A rotating quantum dot: 4 electrons (3 up, 1 down) with angular momentum 4 at coupling 1/2

In the 2D continuum and in oscillator units, 4 electrons (3 up, 1 down) have H = Σ (pᵢ² + rᵢ²)/2 + Σ 1/(2rᵢⱼ), with six pairs. Bound the lowest energy E with total angular momentum 4.

Final and intermediate bounds are rounded outwards (lower ones down, upper ones up), with their coefficients rounded in the safe direction. Gaps come from the printed bounds.

1. No repulsion. Angular momentum 4 takes at least 4 quanta, so E ≥ 4 + 4 = 8.

2. A tangent. 1/r is convex in r², so 1/r ≥ 3/(2d) − r²/(2d³) for any d > 0, which leaves a solvable oscillator. The sum of rᵢⱼ² is the particle number times the sum of squared distances from the centre of mass, so only the relative modes soften, to a frequency Ω. Here Ω² = 1 − 2/d³ and the constant is 4.5/d. The 4 quanta cost 1 each in the centre of mass and Ω < 1 otherwise, so with zero-point motion the oscillators give at least 1 + 7Ω. At and near the optimized d:
d = 2: Ω = √(1 − 2/2³) ≥ 0.8660 and E ≥ 1 + 7·0.8660 + 4.5/2 = 9.312
d = 2.26: Ω = √(1 − 2/2.26³) ≥ 0.9092 and E ≥ 1 + 7·0.9092 + 4.5/2.26 ≥ 9.3555
d = 2.8: Ω = √(1 − 2/2.8³) ≥ 0.9533 and E ≥ 1 + 7·0.9533 + 4.5/2.8 ≥ 9.2802

3. The hyperradius. With ρ² = Σ rᵢⱼ²/4, convexity bounds the repulsion by g/ρ, where g = (1/2)·6^(3/2)/√4 ≥ 3.6742. States with exactly 4 quanta have densities ρʲexp(−ρ²) with j ≤ 13, so ⟨ρ⟩ ≤ Γ(15/2)/Γ(7) ≤ 2.5990, and the others lie at least 2 higher. By Bazley's projection, E ≥ 8 + min(3.6742/2.5990, 2) ≥ 9.4136.

4. A determinant. Fill the unit oscillator's orbitals, labelled by right and left circular quanta: (0,0) (1,0) (2,0) for spin up; (1,0) for spin down. The pair distribution follows from the form factors ⟨a|e^(ik·r)|b⟩, quoted without e^(−x/2), where x = k²/2. Each mode contributes the Laguerre polynomial Lₙ(y) on the diagonal, and the squared modulus (m!/n!)y^(n−m)[Lₘ^(n−m)(y)]² between m < n quanta, with y = x/2. The squared form factors between different orbitals are x/2 for (0,0)(1,0); x²/8 for (0,0)(2,0); x − x²/2 + x³/16 for (1,0)(2,0).
The diagonal form factors sum to 4 − 2x + x²/8, whose square is 16 − 16x + 5x² − x³/2 + x⁴/64.
Exchange removes the sum of all squared moduli, 3 + 3x²/4 − x³/8 + x⁴/64 (spin up) and 1 − x + x²/4 (spin down).
Halving the rest, Σ⟨e^(ik·rᵢⱼ)⟩ = (6 − 15x/2 + 2x² − 3x³/16)e^(−x). By Fourier transformation, xʲe^(−x) adds to ⟨rˢ⟩ the Gaussian's value times (−s/2)(1 − s/2)…(j − 1 − s/2).
In Σ⟨1/rᵢⱼ⟩ the powers of x count as 1, 1/2, 3/4, 15/8 times √(π/2), which gives (6 − 15/4 + 3/2 − 45/128)·√(π/2) ≤ 4.2594.
Its centre of mass isn't in the ground state, so the determinant is kept whole, with the oscillator energy 8, half of it kinetic.

5. The upper bound. Stretching that state by t gives ⟨H⟩ ≤ 4/t² + 4t² + 2.1297/t. At t = 1.064, E ≤ 10.0633.

Result: 9.4136 ≤ E ≤ 10.0633. Relative to the trial energy's rise above step 1, 2.0633, the gaps are 34.3% (tangent) and 31.5% (hyperradius).

The single tangent and the same determinant at other couplings, with gaps relative to the upper bound's rise above 8:
Coupling 0.1: 8.27635 ≤ 1 + 7·√(1 − 0.4/2.2³) + 0.9/2.2 ≤ E ≤ 4(1.013² + 1/1.013²) + 0.42594/1.013 ≤ 8.42315, a gap of 34.7%
Coupling 0.3: 8.8210 ≤ 1 + 7·√(1 − 1.2/2.2³) + 2.7/2.2 ≤ E ≤ 4(1.04² + 1/1.04²) + 1.27782/1.04 ≤ 9.2533, a gap of 34.5%
Coupling 0.75: 10.0108 ≤ 1 + 7·√(1 − 3/2.3³) + 6.75/2.3 ≤ E ≤ 4(1.1² + 1/1.1²) + 3.19455/1.1 ≤ 11.0500, a gap of 34.1%
Coupling 1.25: 11.280 ≤ 1 + 7·√(1 − 5/2.4³) + 11.25/2.4 ≤ E ≤ 4(1.15² + 1/1.15²) + 5.32425/1.15 ≤ 12.945, a gap of 33.7%
Coupling 2.5: 14.252 ≤ 1 + 7·√(1 − 10/2.63³) + 22.5/2.63 ≤ E ≤ 4(1.28² + 1/1.28²) + 10.6485/1.28 ≤ 17.315, a gap of 32.9%

Second case. 4 electrons (2 up, 2 down) have H = Σ (pᵢ² + rᵢ²)/2 + Σ 1/(2rᵢⱼ), with six pairs.

1. No repulsion. As in the last case.

2. A tangent. As in the last case.

3. The hyperradius. As in the last case.

4. A determinant. Fill the unit oscillator's orbitals, labelled by right and left circular quanta: (0,0) (1,0) for spin up; (1,0) (2,0) for spin down. The squared form factors between different orbitals are x/2 for (0,0)(1,0); x − x²/2 + x³/16 for (1,0)(2,0).
The diagonal form factors sum to 4 − 2x + x²/8, whose square is 16 − 16x + 5x² − x³/2 + x⁴/64.
Exchange removes the sum of all squared moduli, 2 + x²/4 (spin up) and 2 − x + x²/2 − x³/8 + x⁴/64 (spin down).
Halving the rest, Σ⟨e^(ik·rᵢⱼ)⟩ = (6 − 15x/2 + 17x²/8 − 3x³/16)e^(−x).
In Σ⟨1/rᵢⱼ⟩ the powers of x count as 1, 1/2, 3/4, 15/8 times √(π/2), which gives (6 − 15/4 + 51/32 − 45/128)·√(π/2) ≤ 4.3769.
Its centre of mass isn't in the ground state, so the determinant is kept whole, with the oscillator energy 8, half of it kinetic.

5. The upper bound. Stretching that state by t gives ⟨H⟩ ≤ 4/t² + 4t² + 2.1885/t. At t = 1.066, E ≤ 10.1185.

Result: 9.4136 ≤ E ≤ 10.1185. Relative to the trial energy's rise above step 1, 2.1185, the gaps are 36.0% (tangent) and 33.3% (hyperradius).

The single tangent and the same determinant at other couplings, with gaps relative to the upper bound's rise above 8:
Coupling 0.1: 8.27635 ≤ 1 + 7·√(1 − 0.4/2.2³) + 0.9/2.2 ≤ E ≤ 4(1.014² + 1/1.014²) + 0.43769/1.014 ≤ 8.43474, a gap of 36.4%
Coupling 0.3: 8.8210 ≤ 1 + 7·√(1 − 1.2/2.2³) + 2.7/2.2 ≤ E ≤ 4(1.04² + 1/1.04²) + 1.31307/1.04 ≤ 9.2872, a gap of 36.2%
Coupling 0.75: 10.0108 ≤ 1 + 7·√(1 − 3/2.3³) + 6.75/2.3 ≤ E ≤ 4(1.1² + 1/1.1²) + 3.282675/1.1 ≤ 11.1301, a gap of 35.8%
Coupling 1.25: 11.280 ≤ 1 + 7·√(1 − 5/2.4³) + 11.25/2.4 ≤ E ≤ 4(1.16² + 1/1.16²) + 5.471125/1.16 ≤ 13.072, a gap of 35.3%
Coupling 2.5: 14.252 ≤ 1 + 7·√(1 − 10/2.63³) + 22.5/2.63 ≤ E ≤ 4(1.3² + 1/1.3²) + 10.94225/1.3 ≤ 17.544, a gap of 34.5%

Those upper bounds use this case's own determinant. H doesn't involve spin, so every level of the more polarized first case also occurs here, and its upper bounds carry over. At coupling 1/2 that improves 10.1185 to E ≤ 10.0633.